Temple and Schur bounds for Cu₃Fe₂ as an open chain of 5

Sites 1, 3, 5 are Cu²⁺ (s = 1/2); sites 2, 4 are Fe³⁺ (s = 5/2). H = Σ J Sᵢ·Sⱼ over 4 bonds (model values, cm⁻¹):
J = 60 on 1–2, 2–3, 3–4
J = 50 on 4–5
Bound E(S), the lowest energy of total spin S, and find the ground state's spin.

Bounds are rounded outwards (lower ones down, upper ones up), and the terms of Schur's sum are rounded up. Errors and differences come from the printed numbers.

With S(…) summing spins, H is H₀ = 60 S₁·S₂ + 50 S₄·S₅ + 60 S(1,2,4,5)·S₃ plus V = −60 S₁·S₃ − 60 S₃·S₅. If S(1,2), S(4,5) and S(1,2,4,5) have spins a, b and c, H₀ has Kambe's levels ε = 30 a(a+1) + 25 b(b+1) − 30 c(c+1) + 30 S(S+1) − 545. Piece by piece,
  −60 S₁·S₃ ≥ −60×(1/2)×(1/2) = −15
  −60 S₃·S₅ ≥ −60×(1/2)×(1/2) = −15
So V ≥ −15 − 15 = −30.

By Weyl, a sector's nth level is at least its nth ε − 30; ρ is this bound for n = 2. Its first Kambe state has ⟨H⟩ = η ≥ E, where each bond of V adds J × projection factors × the dot product of the groups it joins. V's squared elements w to other states follow from 6j symbols, and only nonzero ones are listed. Temple gives E ≥ η − Σw/(ρ − η) if η < ρ. The Schur complement gives E ≥ L if L < ρ and Σ w/(ε − 30 − L) ≤ η − L.

S = 7/2, 8 multiplets: (a, b, c) = (2, 2, 4) at ε = −342.5, (2, 3, 4) at −192.5, (3, 2, 4) at −162.5, (2, 2, 3) at −102.5, …
  η = −342.5 − 60×(−1/12)×(−5/2) − 60×(−1/12)×(−5/2) = −367.5, and ρ = −222.5.
  To (2, 3, 4) at −192.5: w = 60²×25/1152 = 78.125
  To (3, 2, 4) at −162.5: w = 60²×25/1152 = 78.125
  To (2, 3, 3) at 47.5: w = 60²×1/384 = 9.375
  To (3, 2, 3) at 77.5: w = 60²×1/384 = 9.375
  Temple: E ≥ −367.5 − 175/145 ≥ −368.707.
  Schur: L = −368.526 works, as 78.125/146.026 + 78.125/176.026 + 9.375/386.026 + 9.375/416.026 ≤ 0.5351 + 0.4439 + 0.0243 + 0.0226 = 1.0259 ≤ 1.026.

S = 5/2, 8 multiplets: (a, b, c) = (2, 2, 3) at ε = −312.5, (2, 3, 3) at −162.5, (2, 2, 2) at −132.5, (3, 2, 3) at −132.5, …
  η = −312.5 − 60×(−1/12)×(−2) − 60×(−1/12)×(−2) = −332.5, and ρ = −192.5.
  To (2, 3, 3) at −162.5: w = 60²×1/24 = 150
  To (3, 2, 3) at −132.5: w = 60²×1/24 = 150
  To (2, 3, 2) at 17.5: w = 60²×1/144 = 25
  To (3, 2, 2) at 47.5: w = 60²×1/144 = 25
  Temple: E ≥ −332.5 − 350/140 ≥ −335.000.
  Schur: L = −334.577 works, as 150/142.077 + 150/172.077 + 25/322.077 + 25/352.077 ≤ 1.0558 + 0.8718 + 0.0777 + 0.0711 = 2.0764 ≤ 2.077.

Diagonalization certifies −368.31842 ≤ E(7/2) ≤ −368.31841. Errors from that upper end, relative to η − E ≈ −367.5 + 368.31841 = 0.81841, with Schur and Ritz keeping the lowest Kambe states exactly:
  Weyl: ≥ −372.5 (511%)
  Temple: ≥ −368.707 (47%)
  1 state: ≥ −368.526 (25%), ≤ −367.5 (100%)
  2 states: ≥ −368.412 (11%), ≤ −367.927 (48%)
  3 states: ≥ −368.31866 (0.031%), ≤ −368.292 (3.2%)
  5 states: ≥ −368.3197 (0.16%), ≤ −368.296 (2.7%)
  7 states: ≥ −368.31842 (<0.01%), ≤ −368.31840 (<0.01%)
Schur's bound holds at every size, but need not rise with it.
Second-order perturbation theory, −367.5 − 78.125/150 − 78.125/180 − 9.375/390 − 9.375/420 ≈ −368.501, is too low by 22% of η − E.

For other spins Weyl gives E(3/2) ≥ −312.5 from (2, 2, 2), E(1/2) ≥ −282.5 from (2, 2, 1), E(9/2) ≥ −252.5 from (2, 3, 5), and no less for the rest. So S = 7/2 is lowest, by between −334.577 + 368.31841 = 33.74141 and −332.5 + 368.31842 = 35.81842 cm⁻¹.